Weighted clusters for the transverse-field Ising model on a five-coordinated tetragonal net, J = (1, −0.2, 0.5), h = 1.2

Spins 1/2 with Pauli matrices X, Y, Z sit on an infinite five-coordinated tetragonal net. Its 3D cell has four sites (A1 to A4), and A3(−1,0,0) is A3 shifted by (−1,0,0) cells. Each cell's ten bonds form three symmetry classes:
class 1, J₁ = 1: A1–A2, A3–A4 (making dimers)
class 2, J₂ = −0.2: A1–A3(−1,0,0), A1–A4(−1,−1,−1), A2–A3(0,1,0), A2–A4(0,0,−1) (making squares)
class 3, J₃ = 0.5: A1–A3(−1,0,−1), A1–A4, A2–A3, A2–A4(−1,0,−1) (making chains)
H = Σ J ZᵢZⱼ − h Σ Xᵢ counts each bond once, with h = 1.2. Bound the ground-state energy per site, e.

Bounds are rounded outwards (lower ones down, upper ones up). Unless stated otherwise, gaps and percentages come from the printed numbers.

Let z₁, z₂, z₃ be the means of ⟨ZZ⟩ over each class and x that of ⟨X⟩ over the sites. Then e = 0.5 z₁ − 0.2 z₂ + 0.5 z₃ − 1.2 x. A site's X term anticommutes with its half of its bonds, of norm 1.2. Their squares add, so e ≥ −√(1.2² + 1.2²) ≥ −1.6971.

Any state bounds e from above. These repeat a unit along the given cell vectors, perhaps with commuting or disjoint gates on top, so that interval arithmetic can evaluate them on the infinite lattice.
optimized unit | repeated by | e ≤
16 unentangled spins | (1,1,2) (1,−1,0) (0,1,−1) | −1.3692
eight spins with 20 commuting gates exp(−iθSᶻSᶻ), one a bond, in local axes | (1,1,2) (1,0,0) (0,1,0) | −1.3861
one 16-site cluster | (1,1,2) (1,−1,0) (0,1,−1) | −1.3947
one 16-site cluster joined by two 4-site gates | (1,1,2) (1,−1,0) (0,1,−1) | −1.3989

For Anderson's cluster bound, spread one cell's total couplings, 2 for z₁, −0.8 for z₂, 2 for z₃ and −4.8 for x, over the matching terms in a cluster, to make an operator W. Averaged over its symmetry copies, ⟨W⟩ = 4e in the ground state, so e ≥ λ/4 for its lowest eigenvalue λ. The weights can be tuned, and other terms added with weights that cancel over equivalent places, since neither changes that average. These are five of 35 clusters tried with tuned weights, each the best trade-off of bound and simplicity in its size range, except III, picked as a weaker contrast:
I, a square with three of its twelve neighbours: A1, A2, A3, A4, A2(0,−1,0), A4(−1,−1,−1), A1(1,0,1)
II, a pentagon with four of its 14 neighbours: A1, A4, A2(0,0,1), A1(0,0,1), A3(−1,0,0), A4(−1,0,0), A3(0,0,1), A4(0,0,1), A3
III, a class-1 bond with its eight neighbours: A1, A2, A3, A4, A3(−1,0,−1), A4(−1,0,−1), A3(−1,0,0), A3(0,1,0), A4(0,0,−1), A4(−1,−1,−1)
IV, a pentagon with six of its 14 neighbours: A1, A4, A2(0,0,1), A1(0,0,1), A3(−1,0,0), A4(−1,0,0), A3, A2, A3(0,0,1), A4(0,0,1), A2(−1,0,0)
V, a pentagon with seven of its 14 neighbours: A1, A4, A2(0,0,1), A1(0,0,1), A3(−1,0,0), A4(−1,0,0), A3, A2, A3(0,0,1), A4(0,0,1), A2(−1,−1,0), A2(−1,0,0)

The table has certified lower bounds on e, with the number of free weights in brackets. The gap is from a row's best bound to the best trial state's energy, relative to that energy's magnitude, 1.3989.
cluster | sites | bonds by class | equal weights | tuned weights | added pair terms | added three-site terms | gap | seconds
I | 7 | 2+2+4 | −1.5362 | −1.4639 (11) | −1.4373 (39) | −1.4359 (148) | 2.6% | 2
II | 9 | 4+2+5 | −1.4950 | −1.4529 (16) | −1.4304 (74) | not run | 2.3% | 4
III | 10 | 3+4+4 | −1.6572 | −1.5136 (3) | −1.4284 (8) | −1.4283 (15) | 2.1% | 1
IV | 11 | 5+2+7 | −1.4799 | −1.4440 (21) | −1.4224 (124) | not run | 1.7% | 39
V | 12 | 5+3+7 | −1.5011 | −1.4434 (23) | not run | not run | 3.2% | 9
On IV, tuned weights close 44% of the gap from −1.4799 and added pair terms 27%.

Number the sites of I from 1 to 7. Each row's terms share its weight evenly.
for | terms | equal weight | mean in a ground state of that W | tuned weight
z₁ | 1–2 | 1 | −0.732 | 0.79
z₁ | 3–4 | 1 | −0.747 | 1.21
z₂ | 1–6 | −0.4 | 0.243 | −0.34
z₂ | 3–5 | −0.4 | 0.258 | −0.46
z₃ | 1–4 | 0.5 | −0.661 | 0.6
z₃ | 2–3 | 0.5 | −0.673 | 0.75
z₃ | 3–7 | 0.5 | −0.469 | 0.35
z₃ | 5–6 | 0.5 | −0.245 | 0.3
x | 1 | −24/35 | 0.586 | −0.93
x | 2 | −24/35 | 0.595 | −0.86
x | 3 | −24/35 | 0.537 | −1.74
x | 4 | −24/35 | 0.588 | −1.02
x | 5 | −24/35 | 0.917 | −0.25
x | 6 | −24/35 | 0.921 | 0
x | 7 | −24/35 | 0.874 | 0
Equal weights let x be 0.537 on site 3 but 0.921 on the equivalent site 6. Tuning gives these two terms the weights −1.7 and 0, and both means become 0.744 in a mixture of the tuned W's lowest states. With these rounded weights, interval Cholesky factorization proves W ≥ −5.8565, so e ≥ −1.4642. The table's −1.4639 comes from a separate certificate, with the weights tuned to seven decimals.

That optimum still tells apart operators that the lattice makes equivalent. Added terms equalize the sets (a), (b) and (c) in turn, each the best of up to four tried, using seven of the 28 further free weights.
set | added terms | mean just before its turn | weight
(a) | Z₁Z₅ | 0.072 | 0.148
(a) | Z₃Z₆ | 0.044 | 0.178
(a) | Z₅Z₇ | −0.286 | −0.326
(b) | Y₁Y₃ | −0.033 | 0.358
(b) | Y₂Y₄ | −0.077 | −0.061
(b) | Y₄Y₇ | −0.149 | −0.297
(c) | Y₁Y₄ | 0.167 | 0.188
(c) | Y₂Y₃ | 0.116 | −0.429
(c) | Y₃Y₇ | 0.195 | 0.241
(c) | Y₅Y₆ | 0.398 | 0
The 15 earlier weights are now 0.658, 1.342, −0.179, −0.621, 0.606, 0.253, 1.169, −0.028, −0.835, −0.553, −2.326, −0.813, 0, 0, −0.273. With this rounding, W ≥ −5.7677, so e ≥ −1.4420, a gain of 0.0222. With unrounded weights, the three steps bring 63%, 20% and 17% of the gain. The table's −1.4373 comes from a separate certificate, with all 39 free weights tuned to seven decimals.

The best lower bound is the table's entry for IV with added pair terms, whose certificate isn't printed. So −1.4224 ≤ e ≤ −1.3989, which is 0.0297 to 0.0532 below the unentangled state's −1.3692. Diagonalizing 16 sites with periods (1,1,2) (1,−1,0) (0,1,−1) gives an uncertified −1.4168.
uncertified mean | optimum of cluster IV | best trial state | difference × coefficient in e
z₁ | −0.5538 | −0.5890 | −0.0176
z₂ | 0.1728 | 0.1064 | 0.0133
z₃ | −0.4466 | −0.4904 | −0.0219
x | 0.7396 | 0.6983 | 0.0496
The last column adds up to 0.0234, which differs from cluster IV's gap of 0.0235 owing to rounding.

Retuning cluster IV, without added terms, at other values of h gives these bounds, beside its uncertified means:
h | e ≥ | z₁ | z₂ | z₃ | x
0.45 | −1.0562 | −0.93 | 0.04 | −0.93 | 0.26
0.7 | −1.1425 | −0.82 | 0.13 | −0.80 | 0.44
0.95 | −1.2740 | −0.68 | 0.23 | −0.61 | 0.61
1.45 | −1.6408 | −0.44 | 0.25 | −0.35 | 0.83
1.7 | −1.8551 | −0.36 | 0.21 | −0.27 | 0.88
2.2 | −2.3123 | −0.26 | 0.15 | −0.18 | 0.94
Used as a trial state at another h, the original ground state has energy e + (−x)(h − 1.2), which can't be below that row's bound. Since e ≤ −1.3989, h = 1.7 gives x ≤ (−1.8551 + 1.3989)/(−0.5) ≤ 0.913 and h = 0.7 gives x ≥ (−1.1425 + 1.3989)/0.5 ≥ 0.512.